A waveguide of width 2 with four bulges

x | 0 | 2 | 8 | 11 | 13 | 14 | 17 | 18 | 20 | 24
ceiling | 2 | 4 | 2 | 4 | 4 | 1 | 4 | 2 | 4 | 2
floor | 0 | 0 | 0 | 0 | 0 | 0 | 0 | 0 | 0 | 0

Two hard walls run straight between these heights, and level beyond them. Bound the eigenvalues λₙ of −∇² below the continuum.

Bounds are rounded outwards (lower ones down, upper ones up), and all levels with the potential V are rounded down. Gaps and percentages come from the printed numbers.

The continuum's edge is π²/4 = 2.467401. A cross-section of width w costs at least V = π²/w², so the lowest level of −f″ + Vf is a lower bound. Trial states f(x) times the local transverse ground state instead see W = V + (π²(a² + ab + b²)/3 + (a − b)²/4)/w², where a and b are the floor's and ceiling's slopes. So every level of −f″ + Wf is an upper bound (Born–Huang).

x | w | a, b | Ww²
0 to 2 | 2 to 4 | 0, 1 | 4π²/3 + 1/4 = 13.41
2 to 8 | 4 to 2 | 0, −1/3 | 28π²/27 + 1/36 = 10.26
8 to 11 | 2 to 4 | 0, 2/3 | 31π²/27 + 1/9 = 11.44
11 to 13 | 4 | 0, 0 | π² = 9.870
13 to 14 | 4 to 1 | 0, −3 | 4π² + 9/4 = 41.73
14 to 17 | 1 to 4 | 0, 1 | 4π²/3 + 1/4 = 13.41
17 to 18 | 4 to 2 | 0, −2 | 7π²/3 + 1 = 24.03
18 to 20 | 2 to 4 | 0, 1 | 4π²/3 + 1/4 = 13.41
20 to 24 | 4 to 2 | 0, −1/2 | 13π²/12 + 1/16 = 10.75

At the energy edge − κ², the solution that decays on the left starts with f′/f = κ. By Sturm, a level lies lower exactly if f has a node or ends with f′/f < −κ. In unit steps, integrate with each step's least V at κ = 1.3, and with its largest W at κ = 1.1. The integration carries unrounded values.

to x | w there | least V | f′/f | largest W | f′/f
1 | 3 | 1.097 | 0.730 | 3.352 | 1.426
2 | 4 | 0.617 | 0.316 | 1.490 | 0.706
3 | 11/3 | 0.617 | 0.110 | 0.763 | 0.060
4 | 10/3 | 0.734 | 0.059 | 0.924 | −0.297
5 | 3 | 0.888 | 0.157 | 1.140 | −0.606
6 | 8/3 | 1.097 | 0.391 | 1.443 | −1.003
7 | 7/3 | 1.388 | 0.679 | 1.885 | −2.918
8 | 2 | 1.813 | 0.966 | 2.566 | node
9 | 8/3 | 1.388 | 0.817 | 2.861 | –
10 | 10/3 | 0.888 | 0.517 | 1.609 | –
11 | 4 | 0.617 | 0.224 | 1.030 | –
12 | 4 | 0.617 | 0.044 | 0.617 | –
13 | 4 | 0.617 | −0.120 | 0.617 | –
14 | 1 | 0.617 | −0.332 | 41.728 | –
15 | 2 | 2.467 | 1.011 | 13.409 | –
16 | 3 | 1.097 | 0.679 | 3.352 | –
17 | 4 | 0.617 | 0.296 | 1.490 | –
18 | 2 | 0.617 | 0.096 | 6.007 | –
19 | 3 | 1.097 | 0.355 | 3.352 | –
20 | 4 | 0.617 | 0.134 | 1.490 | –
21 | 7/2 | 0.617 | −0.031 | 0.878 | –
22 | 3 | 0.806 | −0.003 | 1.195 | –
23 | 5/2 | 1.097 | 0.287 | 1.721 | –
24 | 2 | 1.579 | 0.754 | 2.689 | –

The first ends above −1.3 with no node, so no level is below 0.7774. The second has a node, so λ₁ ≤ 1.258. These and finer steps give these levels, where with V only the first is a bound:

step | levels with V | with W
1 | 0.8417, 0.8704, 0.9097, 1.173, 1.407, 1.510, 1.753, 1.992, 2.251, 2.4173 | 1.253, 1.326, 1.522, 2.005
1/4 | 0.9457, 0.9841, 1.029, 1.382, 1.564, 1.741, 1.934, 2.196 | 1.132, 1.152, 1.315, 1.804, 2.203, 2.216, 2.3966
1/32 | 0.9758, 1.010, 1.079, 1.472, 1.609, 1.818, 1.995, 2.254 | 1.102, 1.119, 1.267, 1.754, 2.098, 2.124, 2.267, 2.4492

Cutting off a lead 1.5 widths down with a Robin wall of coefficient κ leaves a tail that costs at least its threshold minus κ². So λₙ is at least the smaller of that and the cut region's n-th level, which finite elements bound by Lehmann–Goerisch. The same functions, with tails that decay at the rate κ, give upper bounds. Binding is the edge minus the upper bound.

n | κ | lower | upper | binding/edge | gap/binding
1 | 1.18 | 1.07272 | 1.07273 | 56.5% | 0.00072%
2 | 1.174 | 1.08804 | 1.08806 | 55.9% | 0.0014%
3 | 1.125 | 1.20147 | 1.20149 | 51.3% | 0.0016%
4 | 0.8717 | 1.70722 | 1.70723 | 30.8% | 0.0013%
5 | 0.8268 | 1.78336 | 1.78347 | 27.7% | 0.016%
6 | 0.6622 | 2.02865 | 2.02868 | 17.8% | 0.0068%
7 | 0.5759 | 2.13555 | 2.13557 | 13.4% | 0.0060%
8 | 0.3222 | 2.36348 | 2.36351 | 4.21% | 0.029%

Neumann cuts at x = 0 and 24 leave level 9 at or above 2.818, so exactly eight levels lie below the edge. Of the binding energies of the first eight, in steps of 1/32, V gives 107%, 106%, 110%, 131%, 126%, 148%, 142% and 205%, and W gives 98%, 98%, 95%, 94%, 54%, 78%, 60% and 18%.